Sturm sequences for five atoms in a Kerr cavity with five excitations

A boson a and a spin 5/2 have H = Ua†²a² + δa†a + g(a†S⁻ + aS⁺), with a†a + Sᶻ = 5/2. Enclose the two lowest levels E₀ and E₁ for
  (a) U = −1, δ = 1, g = 1
  (b) U = 1, δ = −6, g = 3
  (c) U = 2, δ = −6, g = 1
  (d) U = −2, δ = −6, g = 3

Bounds are rounded outwards (lower ones down, upper ones up), and square roots are rounded up. Percentages come from the rounded numbers as printed, and are rounded up.

(a) In the states with k photons, for k = 0 to 5, H is tridiagonal, and the squared element from k to k + 1 is cₖ = g²(k + 1)(5 − k)(k + 1). The diagonal is d = (0, 1, 0, −3, −8, −15), and c = (5, 16, 27, 32, 25). With √c ≤ (2.3, 4, 5.2, 5.7, 5), Gershgorin gives E₀ ≥ −20. Gaussian elimination writes H − E as a sum of squares, weighted by the pivots q₀ = d₀ − E and qₖ₊₁ = dₖ₊₁ − E − cₖ/qₖ. By Sylvester's law of inertia, as many are negative as there are levels below E. They are exact fractions, shown rounded:
E | pivots (rounded) | levels below E
−18.2 | 18.20, 18.93, 17.35, 13.64, 7.85, 0.02 | 0
−18.1 | 18.10, 18.82, 17.25, 13.53, 7.74, −0.13 | 1
−10.3 | 10.30, 10.81, 8.82, 4.24, −5.25, 0.06 | 1
−10.2 | 10.20, 10.71, 8.71, 4.10, −5.61, −0.34 | 2
So −18.2 < E₀ < −18.1 and −10.3 < E₁ < −10.2. E₁ − E₀ is 7.9 to within 1.3%.

(b) The diagonal is d = (0, −6, −10, −12, −12, −10), and c = (45, 144, 243, 288, 225). With √c ≤ (6.8, 12, 15.6, 17, 15), Gershgorin gives E₀ ≥ −44.6.
E | pivots (rounded) | levels below E
−38.2 | 38.20, 31.02, 23.56, 15.89, 8.07, 0.32 | 0
−38.1 | 38.10, 30.92, 23.44, 15.73, 7.80, −0.76 | 1
−23.3 | 23.30, 15.37, 3.93, −50.53, 17.00, 0.06 | 1
−23.2 | 23.20, 15.26, 3.76, −53.36, 16.60, −0.36 | 2
So −38.2 < E₀ < −38.1 and −23.3 < E₁ < −23.2. E₁ − E₀ is 14.9 to within 0.7%.

(c) The diagonal is d = (0, −6, −8, −6, 0, 10), and c = (5, 16, 27, 32, 25). With √c ≤ (2.3, 4, 5.2, 5.7, 5), Gershgorin gives E₀ ≥ −17.2.
E | pivots (rounded) | levels below E
−14.5 | 14.50, 8.16, 4.54, 2.55, 1.95, 11.70 | 0
−14.4 | 14.40, 8.05, 4.41, 2.28, 0.38, −42.02 | 1
−8.2 | 8.20, 1.59, −9.86, 4.94, 1.72, 3.66 | 1
−8.1 | 8.10, 1.48, −10.69, 4.63, 1.18, −3.05 | 2
So −14.5 < E₀ < −14.4 and −8.2 < E₁ < −8.1. E₁ − E₀ is 6.3 to within 1.6%.

(d) The diagonal is d = (0, −6, −16, −30, −48, −70), and c = (45, 144, 243, 288, 225). With √c ≤ (6.8, 12, 15.6, 17, 15), Gershgorin gives E₀ ≥ −85.
E | pivots (rounded) | levels below E
−80 | 80.00, 73.44, 62.04, 46.08, 25.75, 1.26 | 0
−79 | 79.00, 72.43, 61.01, 45.02, 24.60, −0.15 | 1
−53 | 53.00, 46.15, 33.88, 15.83, −13.20, 0.05 | 1
−52 | 52.00, 45.13, 32.81, 14.59, −15.73, −3.70 | 2
So −80 < E₀ < −79 and −53 < E₁ < −52. E₁ − E₀ is 27 to within 3.8%.